Certified correlations of a spin-(1, ½, ½, ½) Heisenberg strip with four sites, one square and one pendant spin per cell

Each cell n ∈ ℤ has spins aₙ, bₙ, cₙ and dₙ of lengths 1, ½, ½ and ½ (ħ = 1), and

H = Σₙ [0.25 (aₙ·bₙ + dₙ·aₙ₊₁) + aₙ·cₙ + cₙ·dₙ + cₙ·cₙ₊₁].

Bound the mean of O = cₙ·cₙ₊₁, averaged over n, in every ground state, and then other correlations.

Bounds, including those on probabilities, are rounded outwards (lower ones down, upper ones up). Widths and probabilities come from the printed bounds.

The spectrum of O runs from −0.75 to 0.25. A matrix-product state of bond dimension χ = 48 has energy at most U = −1.7331 per cell. A ground state of H is a trial state for H + tΣₙO, so if that operator's energy is at least L(t), then t⟨O⟩ ≥ L(t) − U.

For t = 2, that operator is the sum of the translates of

K = 0.25 a₂·b₂ + a₂·c₂ + c₂·d₂ + 3 c₁·c₂ + 0.25 d₁·a₂.

The sectors of K begin at −3.0222 for total spin ½, −2.798 for 3/2, −2.339 for 5/2 and 1.75 for 7/2. So ⟨O⟩ ≥ (−3.023 + 1.7331)/2 ≥ −0.645.

For t = −1, take

K = 0.25 a₂·b₂ + a₂·c₂ + 0.2 c₁·d₁ + 0.8 c₂·d₂ + 0.25 d₁·a₂.

The sectors of K begin at −1.63103 for total spin ½, −1.422 for 3/2, −0.939 for 5/2 and 1 for 7/2. So ⟨O⟩ ≤ (−1.632 + 1.7331)/(−1) ≤ −0.101.

Averaged over translations, any state's density matrix on the consecutive sites b₁, c₁, d₁, a₂, b₂, c₂, d₂, a₃, b₃, c₃ (written b₁…c₃) has equal marginals on its first and last six spins. Minimizing the energy over all such matrices, at round values of t picked with hindsight from the optimization below, gives:

t | L(t) | ⟨O⟩
−2 | −1.579 | ≤ −0.077
−1 | −1.598 | ≤ −0.135
−0.5 | −1.668 | ≤ −0.130
0.5 | −1.924 | ≥ −0.382
1 | −2.092 | ≥ −0.359
2 | −2.476 | ≥ −0.372

With t optimized for each side, and shown rounded, the interval closes as follows. Each row rests on separate certificates, which are not printed. Widths are fractions of the operator's spectral range.

best cluster tried of each length, by L(0) | L(0) | best t (lower, upper) | ⟨O⟩ | width | time
c₁…c₂ | −2.209 | 3.9, −2.73 | −0.695 to 0.141 | 84% | 0.06 s
c₁…d₂ | −1.900 | 1.74, −1.08 | −0.644 to −0.103 | 54% | 0.1 s
c₁…a₃ | −1.869 | 1.43, −0.974 | −0.626 to −0.121 | 51% | 0.1 s
a₁…d₂ | −1.869 | 1.43, −0.98 | −0.626 to −0.122 | 50% | 0.3 s
c₁…c₃ | −1.790 | 1.208, −0.83 | −0.375 to −0.132 | 24% | 0.6 s
b₁…c₃ | −1.779 | 1.03, −0.744 | −0.359 to −0.141 | 22% | 2 s

Without any U, b₁…c₃ allows −0.501 to 0.25; with U = −1.24999 (χ = 1), −0.491 to 0.149; with U = −1.625 (χ = 2), −0.423 to −0.037; with U = −1.709 (χ = 4), −0.379 to −0.112; with U = −1.7269 (χ = 8), −0.365 to −0.133.

The same method bounds other means. The last two columns, from the density matrix that gives L(0) and from the trial state, are uncertified.

operator | spectral range | proved on b₁…c₃ | width | at L(0) | trial state
aₙ·bₙ | 1.5 | −0.997 to −0.500 | 33% | −0.886 | −0.848
aₙ·cₙ | 1.5 | −0.882 to −0.571 | 21% | −0.744 | −0.755
cₙ·dₙ | 1 | −0.513 to −0.258 | 26% | −0.390 | −0.382
cₙ·cₙ₊₁ | 1 | −0.359 to −0.141 | 22% | −0.259 | −0.224
dₙ·aₙ₊₁ | 1.5 | −0.854 to −0.424 | 29% | −0.658 | −0.639
bₙ·cₙ | 1 | 0.131 to 0.25 | 12% | 0.233 | 0.233
bₙ·dₙ | 1 | −0.462 to −0.072 | 39% | −0.273 | −0.258
cₙ·aₙ₊₁ | 1.5 | 0.242 to 0.487 | 16% | 0.398 | 0.368
dₙ·bₙ₊₁ | 1 | 0.100 to 0.25 | 15% | 0.219 | 0.221

These averages over n have consequences. The spins aₙ and bₙ add up to ½ with mean probability 66.6 to 99.8%. The spins aₙ and cₙ are entangled for at least some n, as −0.571 < −0.5, the limit for separable states. The spins cₙ and dₙ are entangled for at least some n, as −0.258 < −0.25, and form a singlet with mean probability 50.8 to 76.3%. The spins dₙ and aₙ₊₁ add up to ½ with mean probability 61.6 to 90.3%.